Confining the equilibrium size of ¹A₁ in two electrons on five charges 1/2 (twisted bow tie)

Two electrons move in the continuum around fixed point charges: the equilateral triangles X(1)–X(2)–X(3) and X(1)–X(4)–X(5), of side R, point in opposite directions from X(1), in perpendicular planes. In atomic units Ĥ = h₁ + h₂ + 1/r₁₂ + C/R, with h = −∇²/2 − (1/2)/r_X(1) − (1/2)/r_X(2) − (1/2)/r_X(3) − (1/2)/r_X(4) − (1/2)/r_X(5). Here C/R is the centres' exact repulsion, so C is 6·(1/4)/1 + 4·(1/4)/1.8708 ≈ 2.035. The point group is D2d, with X(1) at (0, 0, 0)R and X(2) at (0.35, −0.35, 0.87)R and the others placed by symmetry. E(R) is the lowest level in ¹A₁ (totally symmetric). Where is its minimum, with the shape held fixed?

Bounds are rounded outwards (lower ones down, upper ones up), C is rounded down in the bound for small R, and each chord's constant term comes from its rounded slope. Gaps and percentages come from the printed numbers, and the gaps are rounded up.

At each size, h is replaced by certified lower bounds on its levels, and 1/r₁₂ by the smaller (Q r₁₂ Q)⁻¹ on a set Q of orbital pairs. That is Bazley's lower bound on E, and it also gives a ρ below the next level. A normalized ψ of K correlated Gaussians gives the upper bound λ, with residual r = (Ĥ − λ)ψ. For a shift c that makes Ĥ + c positive, (Ĥ − E)(Ĥ − ρ)/(Ĥ + c) ≥ 0. This weighted form of Temple's inequality puts E within the gap μ(ρ + c)/(ρ − λ) of λ, for a certified μ ≥ ⟨r|(Ĥ + c)⁻¹|r⟩, rounded up far enough to cover the rounding of λ. An uncertified scan with a small basis locates the well and guides the choice of sizes. At R = 1.9, where ρ = −0.219 and c = 1.84:

K | λ | weighted gap
8 | −0.5919 | 0.00441·1.621/0.3729 ≤ 0.0192
16 | −0.59343 | 0.000798·1.621/0.37443 ≤ 0.00346
32 | −0.593684 | 0.000112·1.621/0.374684 ≤ 0.000485
64 | −0.5937218 | 1.13×10⁻⁵·1.621/0.3747218 ≤ 0.0000489
128 | −0.59372529 | 1.87×10⁻⁶·1.621/0.37472529 ≤ 0.00000809

The well's lowest upper bound is U = −0.59372529, at R = 1.9. Other sizes, each with its own c, can do with fewer Gaussians where they lie well above that:

R | Bazley | ρ | K | λ | weighted gap | best lower bound L | seconds
1.1 | −0.4800 | 0.129 | 16 | −0.46160 | 0.000632·2.68/0.59060 ≤ 0.00287 | −0.46447 | 10
1.67 | −0.6005 | −0.166 | 32 | −0.588314 | 0.000109·1.766/0.422314 ≤ 0.000456 | −0.588770 | 16
1.845 | −0.6040 | −0.208 | 128 | −0.59349877 | 1.32×10⁻⁶·1.64/0.38549877 ≤ 0.00000562 | −0.59350439 | 97
1.882 | −0.6039 | −0.215 | 128 | −0.59371125 | 1.51×10⁻⁶·1.614/0.37871125 ≤ 0.00000644 | −0.59371769 | 97
1.9 | −0.6036 | −0.219 | 128 | −0.59372529 | 1.87×10⁻⁶·1.621/0.37472529 ≤ 0.00000809 | −0.59373338 | 89
1.91 | −0.6036 | −0.220 | 128 | −0.59370946 | 1.46×10⁻⁶·1.605/0.37370946 ≤ 0.00000628 | −0.59371574 | 95
1.955 | −0.6030 | −0.228 | 128 | −0.59344065 | 1.41×10⁻⁶·1.582/0.36544065 ≤ 0.00000611 | −0.59344676 | 91
2.2 | −0.5954 | −0.263 | 32 | −0.587544 | 0.000114·1.443/0.324544 ≤ 0.000507 | −0.588051 | 14
3.5 | −0.5213 | −0.368 | 8 | −0.5166 | 0.00398·0.871/0.1486 ≤ 0.0234 | −0.5213 | 7.9
7.5 | −0.3691 | −0.337 | 8 | −0.3665 | 0.00331·0.772/0.0295 ≤ 0.0867 | −0.3691 | 7.0
16 | −0.2847 | −0.283 | 8 | −0.2832 | 0.000222·1.08/0.0002 ≤ 1.1988 | −0.2847 | 17

Scaling lengths by R turns R²Ĥ into a kinetic energy plus R times a fixed potential, so R²E is concave and lies above its chords. Between sizes a and b, R²(E − U) is therefore at least its own chord less |U|(R − a)(b − R). Give each size with L > U the reach w = R√((L − U)/|U|), rounded down. By Cauchy–Schwarz, E stays above U between two sizes whose reaches add up to more than the step between them:

R | L − U | w | w + next w, against the step
1.1 | 0.12925529 | 0.513 | 0.665 > 0.57
1.67 | 0.00495529 | 0.152 | 0.1875 > 0.175
1.845 | 0.00022090 | 0.0355 | 0.04223 > 0.037
1.882 | 0.00000760 | 0.00673 | —
1.9 | −0.00000809 | no reach | —
1.91 | 0.00000955 | 0.00766 | 0.04996 > 0.045
1.955 | 0.00027853 | 0.0423 | 0.2573 > 0.245
2.2 | 0.00567429 | 0.215 | 1.435 > 1.3
3.5 | 0.07242529 | 1.22 | 5.83 > 4
7.5 | 0.22462529 | 4.61 | 16.11 > 8.5
16 | 0.30902529 | 11.5 | —

For small R, uniting the centres and dropping the electrons' repulsion (1s², charge 5/2) gives E ≥ −6.25 + 2.0345/R, which is at least 0.53 up to R = 0.3. Its reach there is 0.412, and 0.925 > 0.8 joins it to R = 1.1. For large R, the lowest level of h is above −0.2502 at R = 16 and never falls on stretching (Lieb and Simon), so from there on E ≥ −0.5004 > U. Over all R, then, E is lowest between R = 1.882 and 1.91 (±0.74%). The chords there, rounded down to R²E ≥ 2.12893785 − 2.24858703R and 2.14243146 − 2.25568893R, keep E above −0.5937402 and −0.5937334, so that minimum is in [−0.5937402, −0.59372529]. The minimum is between 0.34372529 and 0.3437402 below separated centres with one 1s electron on a charge 1/2 and one 1s electron on another charge 1/2 (−1/8 − 1/8 = −0.25), a depth known to ±0.0022%. Other ways of breaking up, or of changing shape, may lie lower. Bazley's bounds alone first exceed U at R = 1.1 and 3.5, going outwards.